The scattering length of the finite-range potential 2/r − 1 in the s wave, bounded by its Born series

In the continuum in three dimensions, H = −∇² + g v(r) (ħ = 1, mass ½), with v(r) = 2/r − 1 for r < 1 and v = 0 beyond. At zero energy and ℓ = 0 the radial function R approaches 1 − a/r. How tightly do N Born terms confine a at g = 3 and g = −0.92, and what changes with ℓ = 1?

Bounds are rounded outwards (lower ones down, upper ones up), as is the limit on the eigenvalues x, but coefficients in formulas go to the nearest. Percentages, except shares of μ, come from the printed numbers.

Expand R = Σ(−g)ⁿfₙ from the free solution f₀ = 1. Later orders are bounded and solve −fₙ₊₁″ − 2fₙ₊₁′/r = v fₙ with fₙ₊₁′(1) = −fₙ₊₁(1). Then a = m₀g − m₁g² + m₂g³ − …, with mₙ = fₙ₊₁(1).

v f₀ = 2/r − 1
f₁ = 3/2 − r + r²/6
m₀ = 2/3 ≈ 0.6666667
v f₁ = 3/r − 7/2 + 4r/3 − r²/6
f₂ = 119/72 − 3r/2 + 7r²/12 − r³/9 + r⁴/120
m₁ = 19/30 ≈ 0.6333333
v f₂ = 119/(36r) − 335/72 + 8r/3 − 29r²/36 + 23r³/180 − r⁴/120
f₃ = 2029/1200 − 119r/72 + 335r²/432 − 2r³/9 + 29r⁴/720 − 23r⁵/5400 + r⁶/5040
m₂ = 593/945 ≈ 0.6275132
v f₃ = 2029/(600r) − 17987/3600 + 173r/54 − 527r²/432 + 109r³/360 − 527r⁴/10800 + 22r⁵/4725 − r⁶/5040
f₄ = 7194833/4233600 − 2029r/1200 + 17987r²/21600 − 173r³/648 + 527r⁴/8640 − 109r⁵/10800 + 527r⁶/453600 − 11r⁷/132300 + r⁸/362880
m₃ = 7103/11340 ≈ 0.6263668
m₄ ≈ 0.6261322, m₅ ≈ 0.6260834, m₆ ≈ 0.6260733

These are moments of a positive measure μ on the eigenvalues x of the Birman–Schwinger kernel K = √v (−∇²)⁻¹ √v, and a = ∫ g dμ/(1 + gx). Here Tr K = 3/2 = 1.5 and Tr K² = 19/18 ≈ 1.0556, which exceeds each x², so 0 < x < 1/0.97. For g > −0.97, Jensen's inequality for dμ shows that (2g/3)/(1 + 19g/20) is below a for repulsion and above it for attraction. For x dμ it gives a ≤ 2g/3 − (19g²/30)/(1 + 1186g/1197). For (1 − 0.97x)dμ, whose mean is (m₁ − 0.97m₂)/(m₀ − 0.97m₁) = 4658/9891, it gives a ≥ 0.0963436g/(1 + 4658g/9891) + 0.570323g/(1 + 100g/97). With m₀m₂ − m₁² = 977/56700, m₀m₃ − m₁m₂ = 857/42525 and m₁m₃ − m₂² = 4181/1428840, the two-point Gauss rule sharpens the first formula to (2g/3 + 12871g²/87930)/(1 + 3428g/2931 + 20905g²/123102). Decimals are shown rounded, while these formulas, the Born sums and the bounds use unrounded ones. The tables use such rules for N moments, fixing nodes at the ends of the range as needed (Radau, Lobatto), and gaps are relative to a as found by direct integration.

At g = 3 the series diverges, its radius being below m₀/m₁ ≈ 1.053:
N | Born sum | lower | upper | gap
1 | 2.000 | 0.488 | 2.00 | 275%
2 | −3.700 | 0.519 | 0.608 | 16%
3 | 13.24 | 0.537 | 0.566 | 5.3%
4 | −37.49 | 0.54950 | 0.5584 | 1.6%
5 | 114.7 | 0.54970 | 0.55026 | 0.10%
6 | −341.8 | 0.5501297 | 0.550217 | 0.016%
7 | 1027 | 0.5501309 | 0.55013471 | 0.00069%
Direct integration (uncertified) gives 0.55013425, so the upper bound has 93% of the slack at N = 4. The hard sphere's a ≤ 1 beats the upper bound up to N = 1.

At g = −0.92 the sector has no bound state, since 0.92 < 0.97:
N | Born sum | lower | upper | gap
1 | −0.6133 | −11.90 | −0.61 | 156%
2 | −1.149 | −11.02 | −4.86 | 85%
3 | −1.638 | −10.34 | −6.67 | 51%
4 | −2.087 | −9.52 | −7.226 | 32%
5 | −2.499 | −7.53 | −7.2434 | 4.0%
6 | −2.879 | −7.266 | −7.244671 | 0.29%
7 | −3.228 | −7.24507 | −7.24469233 | 0.0052%
Direct integration (uncertified) gives −7.24469305, so the four-term sum misses by 71% and the Gauss rule by 0.26%.

With ℓ = 1, R approaches r − a/r², R/r = Σ(−g)ⁿfₙ, f₀ = 1 and −fₙ₊₁″ − 4fₙ₊₁′/r = v fₙ with fₙ₊₁′(1) = −3fₙ₊₁(1):
v f₀ = 2/r − 1
f₁ = 1/2 − r/2 + r²/10
m₀ = 1/10 = 0.1
v f₁ = 1/r − 3/2 + 7r/10 − r²/10
f₂ = 11/72 − r/4 + 3r²/20 − 7r³/180 + r⁴/280
m₁ = 11/630 ≈ 0.01746032
v f₂ = 11/(36r) − 47/72 + 11r/20 − 41r²/180 + 29r³/630 − r⁴/280
f₃ = 137/3600 − 11r/144 + 47r²/720 − 11r³/360 + 41r⁴/5040 − 29r⁵/25200 + r⁶/15120
m₂ = 13/3780 ≈ 0.003439153
v f₃ = 137/(1800r) − 229/1200 + 149r/720 − 91r²/720 + 59r³/1260 − 263r⁴/25200 + 97r⁵/75600 − r⁶/15120
f₄ = 36521/4233600 − 137r/7200 + 229r²/12000 − 149r³/12960 + 13r⁴/2880 − 59r⁵/50400 + 263r⁶/1360800 − 97r⁷/5292000 + r⁸/1330560
m₃ = 26347/37422000 ≈ 0.0007040511
Now Tr K = 1/2 = 0.5 and Tr K² = 1/18 ≈ 0.055556, so 0 < x < 1/4.2. For g > −4.2, (16g/315)/(1 + 19g/168) + (31g/630)/(1 + 5g/21) ≤ a ≤ g/10 − (11g²/630)/(1 + 13g/66). At g = 3 that is 0.19988 ≤ a ≤ 0.20123, around the integrated 0.200537, a gap of 0.67% instead of 5.3%. The Gauss rule (g/10 + 0.00905874g²)/(1 + 9043g/34100 + 997g²/83700) gives a ≥ 0.200511. Numerically, the largest x is 1/4.773 instead of 1/1.000, and its share of μ 75% instead of 94%.